Exactly solvable pieces for the SU(4) Heisenberg model on the square-octagon lattice with centred squares, J = (1, 1/2, 2/3)

SU(4) spins, each with four colours, sit on the infinite square-octagon lattice with centred squares. Its 2D cell has five sites (A1 to A4, B), and A3(0,−1) is A3 shifted by (0,−1) cells. Each cell's ten bonds form three symmetry classes:
class 1, J₁ = 1: A1–A2, A1–A4, A2–A3, A3–A4 (making squares)
class 2, J₂ = 1/2: A1–A3(0,−1), A2–A4(1,0) (making dimers)
class 3, J₃ = 2/3: A1–B, A2–B, A3–B, A4–B (spokes, making four-arm stars)
H = Σ J Pᵢⱼ counts each bond once, and Pᵢⱼ swaps two sites' colours. Bound the ground-state energy per site, e.

Decimal bounds are rounded outwards (lower ones down, upper ones up). Gaps and percentages come from the printed numbers.

Let pₖ be the mean of ⟨P⟩ over class k. The classes have 4/5, 2/5 and 4/5 bonds per site, so e = (4/5)p₁ + (1/5)p₂ + (8/15)p₃. An operator inequality on a small piece, averaged over its symmetry copies, constrains p₁, p₂ and p₃ in any state. Minimizing e under such constraints gives a lower bound. A piece's sites are numbered as listed. The sum C of all swaps within a set equals Σ (column − row) over the boxes of its Young diagram, which has at most four rows, and subsets' diagrams combine by the Littlewood–Richardson rule. Diagrams are given by row lengths, in the order of the C terms.

Single bonds allow −1 ≤ p₁, p₂, p₃ ≤ 1, so e ≥ −23/15, with the optimum p = (−1, −1, −1).

Stars.
(a) On the four-arm star {B, A1, A2, A3, A4}, P₁₂+P₁₃+P₁₄+P₁₅ = C(1…5) − C(2…5) has minimum −3, at [2,1³] [2,1,1] (C = −5, −2), and next −2, for example at [2,2,1] [2,2] (C = −2, 0). Its four bonds of class 3 give 4p₃ ≥ −3, which the last optimum's −4 violates.
(b) The four-arm star {A1, A2, A4, B, A3(0,−1)} has the levels of (a). Its bonds 1–2, 1–3 (class 1), 1–5 (class 2) and 1–4 (class 3) give 2p₁ + p₂ + p₃ ≥ −3, which the last optimum's −4 violates.
By p₁ ≥ −1, (a) and (b), e = (2/5)p₁ + (1/12)(4p₃) + (1/5)(2p₁ + p₂ + p₃) ≥ −2/5 − 1/4 − 3/5 = −5/4, now at p = (−1, −1/4, −3/4).

Simplices gain nothing, as p = (−1, −1/4, −3/4) still satisfies the one inequality kept for these pieces: p₁ + 2p₃ ≥ −3, from equal weights on the triangle {A1, A4, B}.

Complete multipartite pieces.
(c) On the complete bipartite graph of 2 + 3 sites {A1, A3, A2, A4, B}, P₁₃+P₁₄+P₁₅+P₂₃+P₂₄+P₂₅ = C(1…5) − C(3…5) − C(1,2) has minimum −4, at [2,1³] [2,1] [1,1] (C = −5, 0, −1), and next −3, for example at [2,1³] [1³] [2] (C = −5, −3, 1). Its bonds 1–3, 1–4, 2–3, 2–4 (class 1) and 1–5, 2–5 (class 3) give 4p₁ + 2p₃ ≥ −4, which the last optimum's −11/2 violates.
(d) On the square pyramid {B, A1, A3, A2, A4}, P₁₂+P₁₃+P₁₄+P₁₅+P₂₄+P₂₅+P₃₄+P₃₅ = C(1…5) − C(4,5) − C(2,3) has minimum −5, at [2,1³] [2] [1,1] (C = −5, 1, −1), up to swapping like groups of sites, and next −4, at [2,2,1] [2] [2] (C = −2, 1, 1). Its bonds 2–4, 2–5, 3–4, 3–5 (class 1) and 1–2, 1–3, 1–4, 1–5 (class 3) give 4p₁ + 4p₃ ≥ −5, which the last optimum's −7 violates.
By (b), (c) and (d), e = (1/5)(2p₁ + p₂ + p₃) + (1/30)(4p₁ + 2p₃) + (1/15)(4p₁ + 4p₃) ≥ −3/5 − 2/15 − 1/3 = −16/15, now at p = (−3/4, −1, −1/2).

Pieces with weighted inner bonds.
(e) On the square pyramid {B, A1, A3, A2, A4}, 2(P₂₄+P₂₅+P₃₄+P₃₅) + P₁₂+P₁₃+P₁₄+P₁₅ = C(1…5) + C(2…5) − 2C(4,5) − 2C(2,3) has minimum −7, at [2,1³] [1⁴] [1,1] [1,1] (C = −5, −6, −1, −1) and [2,1³] [2,1,1] [2] [1,1] (C = −5, −2, 1, −1), up to swapping like groups of sites, and next −6, at [2,2,1] [2,2] [2] [2] (C = −2, 0, 1, 1). Its bonds 2–4, 2–5, 3–4, 3–5 (class 1) and 1–2, 1–3, 1–4, 1–5 (class 3), counted with their weights, give 8p₁ + 4p₃ ≥ −7, which the last optimum's −8 violates.
By p₂ ≥ −1, (d) and (e), e = (1/5)p₂ + (1/15)(4p₁ + 4p₃) + (1/15)(8p₁ + 4p₃) ≥ −1/5 − 1/3 − 7/15 = −1, now at p = (−1/2, −1, −3/4).

Trial states give upper bounds.
A group of n sites, antisymmetrized in n colours, has P = −1 inside. Between groups of n and m sites with s colours in common, ⟨P⟩ = s/(nm).
Colour {A1, A4} with 1,2, {A2, A3, B} with 1,3,4, {A1(0,1), A4(0,1), B(0,1)} with 1,2,3 and {A2(0,1), A3(0,1)} with 3,4, and repeat by (1,1) and (1,−1). Then p₁ = (4 × (−1) + 4 × 1/6)/8 = −5/12, p₂ = (2 × 0 + 2 × 2/9)/4 = 1/9 and p₃ = (4 × (−1) + 4 × 1/6)/8 = −5/12, so e ≤ −8/15 < −0.5333.
Colour {A1, A3, A4, B} with 1,2,3,4, {A2, A4(1,0)} with 1,2 and {A1(0,1), A2(0,1), A3(0,1), B(0,1)} with 1,2,3,4, and repeat by (1,1) and (1,−1). Then p₁ = (4 × (−1) + 4 × 1/4)/8 = −3/8, p₂ = (−1 + 3 × 1/4)/4 = −1/16 and p₃ = (6 × (−1) + 2 × 1/4)/8 = −11/16, so e ≤ −163/240 < −0.6791.
Random colours have e = 23/60, and the second state gains 17/16 on that.

Each row keeps the pieces above it, except in the last column. Gaps run from the exact fractions above to the −163/240 of the second state, relative to that gain.
pieces added | inequalities kept for these pieces (the strongest for each left side) | e ≥ | gap | e ≥ from these and single bonds
single bonds | 6 | −1.5334 | 80% | −1.5334
stars | 9 | −1.2500 | 54% | −1.2500
simplices | 1 | −1.2500 | 54% | −1.5334
complete multipartite pieces | 3 | −1.0667 | 36% | −1.0667
pieces with weighted inner bonds | 24 | −1.0000 | 30% | −1.0149
The last column also rests on:
  −p₁ + 4p₃ ≥ −3, from weights 2 (1–2, 1–3) and −1 (2–3) on the triangle {B, A1, A2}
  for complete multipartite pieces, e = (1/5)p₂ + (2/15)(4p₁ + 2p₃) + (1/15)(4p₁ + 4p₃) ≥ −1/5 − 8/15 − 1/3 = −16/15
  for pieces with weighted inner bonds, e = (1/5)p₂ + (4/135)(−p₁ + 4p₃) + (14/135)(8p₁ + 4p₃) ≥ −1/5 − 4/45 − 98/135 = −137/135
Of the inequalities kept in all rows together, 30 aren't printed above, as no bound in the table needs them.

So −1.0000 ≤ e ≤ −0.6791. The second state leaves slack 15/16 in p₂ ≥ −1, 3/4 in (d) and 5/4 in (e). Multiplied by 1/5, 1/15 and 1/15, that is 58%, 16% and 26% of the gap of 77/240. With e ≤ −163/240, single bonds and the lettered inequalities force p₁ ≤ −0.098; p₂ ≤ 0.605; −0.750 ≤ p₃ ≤ 0.602. Separable pairs have p₁ ≥ 0, so there are entangled bonds in class 1.

Varying J₃ alone needs no new inequality. The bound is then a broken line:
J₃ | optimal p | e ≥
0 to 1/2 | (−1, −1, 1/4) | −1 + (1/5)J₃
1/2 to 2 | (−1/2, −1, −3/4) | −3/5 − (3/5)J₃